E⊗e Jahn–Teller model with spin–orbit splitting: which of two sectors lies lower

A doublet (σz = ±1, σ₊ = σ₋† = |↑⟩⟨↓|) couples to the two circular components a and b of an untruncated vibration. In units of a's quantum,
H = a†a + b†b + 0.25σz + 1.5(aσ₊ + a†σ₋) + 1.5(b†σ₊ + bσ₋).
E₁ is the lowest energy among the states that H connects to |0,0,↓⟩ (no quanta in a, none in b), and E₂ the same for |0,1,↓⟩. Enclose E₂ − E₁.

Bounds, which may include a small safety margin, are rounded outwards (lower ones down, upper ones up), and pivots are rounded down. Gaps come from the printed numbers.

First sector. aσ₊ annihilates |0,0,↓⟩, and b†σ₊ and a†σ₋ alternately generate |0,0,↓⟩, |0,1,↑⟩, |1,1,↓⟩, |1,2,↑⟩, |2,2,↓⟩, …. In this chain d(n) = ⟨n|H|n⟩ and β(n) = ⟨n−1|H|n⟩², counting sites from 0.
|j,j,↓⟩: d(2j) = j + j − 0.25 = 2j − 0.25, β(2j) = 2.25j.
|j,j+1,↑⟩: d(2j+1) = j + (j+1) + 0.25 = 2j + 1.25, β(2j+1) = 2.25(j+1).
Thus d = −0.25, 1.25, 1.75, 3.25, 3.75, 5.25, 5.75, 7.25, … and β = 0, 2.25, 2.25, 4.5, 4.5, 6.75, 6.75, 9, ….

Second sector. aσ₊ annihilates |0,1,↓⟩, and b†σ₊ and a†σ₋ alternately generate |0,1,↓⟩, |0,2,↑⟩, |1,2,↓⟩, |1,3,↑⟩, |2,3,↓⟩, ….
|j,j+1,↓⟩: d(2j) = j + (j+1) − 0.25 = 2j + 0.75, β(2j) = 2.25j.
|j,j+2,↑⟩: d(2j+1) = j + (j+2) + 0.25 = 2j + 2.25, β(2j+1) = 2.25(j+2).
Thus d = 0.75, 2.25, 2.75, 4.25, 4.75, 6.25, 6.75, 8.25, … and β = 0, 4.5, 2.25, 6.75, 4.5, 9, 6.75, 11.25, ….

In the first sector, ψ = (50, −43, 31, −17, 9, −3) has Σψ² = 5689 and Σdψ² = −625 + 2311.25 + 1681.75 + 939.25 + 303.75 + 47.25 = 4658.25, and the links subtract 2(2150√2.25 + 1333√2.25 + 527√4.5 + 153√4.5 + 27√6.75) ≥ 13474.2, so ⟨H⟩ ≤ (4658.25 − 13474.2)/5689 ≤ −1.549. For any weight q > 0, a link can lower the energy by at most qψ(n)² + (β/q)ψ(n−1)², by a completed square. So H ≥ diag R, with R(n) = d(n) − q(n) − β(n+1)/q(n+1) and q(0) = 0. In the second sector, q(2j) = 1.25j and q(2j+1) = 1.25(j+2) give
R(2j) = 2j + 0.75 − 1.25j − 1.8 = 0.75j − 1.05,
R(2j+1) = 2j + 2.25 − 1.25(j+2) − 1.8 = 0.75j − 2.05.
Beyond site 5, R(n) ≥ R(7) = 0.2 ≥ x = −1.126, so there the pivots of H − x, eliminated inwards by p(n) = d(n) − x − β(n+1)/p(n+1), are at least q(n). From q(6) = 3.75, rounding down:
p(5): 7.376 − 6.75/3.75 → 5.576
p(4): 5.876 − 9/5.576 → 4.261
p(3): 5.376 − 4.5/4.261 → 4.319
p(2): 3.876 − 6.75/4.319 → 2.313
p(1): 3.376 − 2.25/2.313 → 2.403
p(0): 1.876 − 4.5/2.403 → 0.003
All are positive, so E₂ ≥ −1.126 > −1.549 ≥ E₁.

Conversely, for E₂, ψ = (50, −44, 28, −17, 8, −3) has Σψ² = 5582 and Σdψ² = 1875 + 4356 + 2156 + 1228.25 + 304 + 56.25 = 9975.5, and the links subtract 2(2200√4.5 + 1232√2.25 + 476√6.75 + 136√4.5 + 24√9) ≥ 16224.1, so ⟨H⟩ ≤ (9975.5 − 16224.1)/5582 ≤ −1.119. For E₁, q(2j) = 1.5j and q(2j+1) = 1.5(j+1) give
R(2j) = 2j − 0.25 − 1.5j − 1.5 = 0.5j − 1.75,
R(2j+1) = 2j + 1.25 − 1.5(j+1) − 1.5 = 0.5j − 1.75.
Beyond site 5, R(n) ≥ R(6) = −0.25 ≥ x = −1.556, and from q(6) = 4.5:
p(5): 6.806 − 6.75/4.5 → 5.306
p(4): 5.306 − 6.75/5.306 → 4.033
p(3): 4.806 − 4.5/4.033 → 3.69
p(2): 3.306 − 4.5/3.69 → 2.086
p(1): 2.806 − 2.25/2.086 → 1.727
p(0): 1.306 − 2.25/1.727 → 0.003
Hence 0.423 ≤ E₂ − E₁ ≤ −1.119 + 1.556 = 0.437.

With more digits, and the two gaps' sum relative to the splitting of about 0.431:
last site kept | E₁ | E₂ | both gaps/splitting | decided | time
1 | [−1.76, −1.17] | [−1.53, −0.74] | 3.2 | no | 10 ms
2 | [−1.62, −1.40] | [−1.30, −0.97] | 1.3 | yes | 8 ms
4 | [−1.559, −1.540] | [−1.127, −1.110] | 0.084 | yes | 8 ms
6 | [−1.55327, −1.55255] | [−1.12217, −1.12152] | 0.0032 | yes | 8 ms
8 | [−1.553073, −1.553057] | [−1.121971, −1.121957] | 7.0e-5 | yes | 9 ms
So 0.431086 ≤ E₂ − E₁ ≤ 0.431116 from the last row, against 1 without the coupling. The last row's upper states have ⟨a†a⟩ ≈ 0.260, ⟨b†b⟩ ≈ 0.644 and ⟨σz⟩ ≈ −0.231, against ⟨a†a⟩ ≈ 0.225, ⟨b†b⟩ ≈ 1.62 and ⟨σz⟩ ≈ −0.201 (uncertified).

With the couplings scaled by λ:
λ | E₂ − E₁
0.25 | [0.917, 0.918]
0.5 | [0.747, 0.748]
0.75 | [0.576, 0.577]
1 | [0.431, 0.432]
1.25 | [0.315, 0.316]
1.5 | [0.229, 0.230]
2 | [0.126, 0.127]